The low levels of LiHeH⁵⁺ as a bent triatomic

Nuclei 1–3, of charges 3, 2, 1, are fixed in the xy plane with R₁₂ = 2.5, R₂₃ = 3.75 and an angle of 45° at 2, which the x axis bisects. An electron in ℝ³, at distances r₁, r₂, r₃ from them, has H = −½Δ − 3/r₁ − 2/r₂ − 1/r₃ in atomic units. Which levels lie below −1.90125, and in what order?

Bounds are rounded outwards (lower ones down, upper ones up). Gaps come from the printed bounds.

The point group is Cs, and no two sites are equivalent. Its 2 symmetry sectors are named here by a function that belongs to each, about the centroid, (s) being the invariant one. The second level of (s) is called 2(s). One s orbital on each of the 3 sites spans 3×(s), and the 9 p orbitals span 6×(s) and 3×(z).

The table gives the distances Rᵢⱼ and, from their unrounded values, the potential of the other charges Zⱼ and ⟨H⟩ (rounded up) in each nucleus's own 1s orbital.
site | to 1 | to 2 | to 3 | Σ Zⱼ/Rᵢⱼ | 1s energy
1 | 0 | 2.5 | 2.66 | 1.18 | −5.67
2 | 2.5 | 0 | 3.75 | 1.47 | −3.46
3 | 2.66 | 3.75 | 0 | 1.66 | −2.14

By Birman–Schwinger, the levels below −(1.95)²/2 are as many as the eigenvalues above 1.95 of Σ ZᵢPᵢₙ/n, where Zᵢ is site i's charge and Pᵢₙ projects on its shell n of Sturmians (hydrogen orbitals with exponent 1.95) in the inner product of −½Δ + 1.90125. Past shell N, replacing 1/n by 0 can only lower that count, and by 1/(N+1) only raise it. The larger count is finite once 6/(N+1) < 1.95, from N = 3 on. Interval arithmetic gives these numbers of levels in each sector, and of states in all:
N | (s) | (z) | states | time
2 | ≥2 | ≥0 | ≥2 | 10 ms
3 | 3–8 | 0–2 | 3–10 | 30 ms
4 | 3–6 | 1 | 4–7 | 30 ms
6 | 5 | 1 | 6 | 60 ms
So exactly 6 states, not counting spin, lie below −1.90125.

Moving the exponent from 1.95 until a count changes encloses each level E.
level | N=4 (0.2 s) | N=8 (0.8 s) | N=12 (8.3 s) | functions | last gap/(−E)
1(s) | [−6.50, −4.72] | [−5.85, −5.44] | [−5.75, −5.58] | 1092 | 3%
2(s) | [−4.02, −2.93] | [−3.59, −3.39] | [−3.533, −3.465] | 1092 | 2%
3(s) | [−2.69, −2.17] | [−2.495, −2.425] | [−2.472, −2.446] | 1092 | 1%
4(s) | [−2.49, −1.72] | [−2.32, −2.20] | [−2.285, −2.249] | 1092 | 2%
5(s) | [−2.29, −1.66] | [−2.104, −2.014] | [−2.080, −2.045] | 1092 | 2%
1(z) | [−2.37, −1.98] | [−2.257, −2.228] | [−2.2506, −2.2437] | 858 | 0.3%
Of 5 pairs of levels in different sectors, these columns order 2, 4 and 4. N = 12 proves 1(s) < 2(s) < 3(s) < (4(s), 1(z), overlapping) < 5(s).

The counts are also what Lehmann's method needs. If (H−λ)(H+1.90125) is negative on the span of m independent trial functions of a sector, the top m of its counted levels lie above λ. With Ritz's upper bounds, even-tempered s, p, d and f Gaussians of that symmetry give
1(s) in [−5.68024, −5.68012], 2(s) in [−3.50542, −3.50527], 3(s) in [−2.46143, −2.46078], 4(s) in [−2.27128, −2.27036] and 5(s) in [−2.0673, −2.0648] (321 functions, 8.3 s);
1(z) in [−2.2508, −2.2485] (135 functions, 4.1 s).
Taking the better of each pair of bounds, 1(s) < 2(s) < 3(s) < 4(s) < 1(z) < 5(s).

The first excitation, to 2(s), costs between 2.17 and 2.18.

With all lengths times 0.5, N = 12 gives 1(s) in [−6.944, −6.900], 2(s) in [−4.605, −4.573], 3(s) in [−3.4498, −3.4421], 4(s) in [−2.636, −2.621], 1(z) in [−3.0183, −3.0167] and 5(s) in [−2.205, −2.192]. So on the way 4(s) crosses 1(z).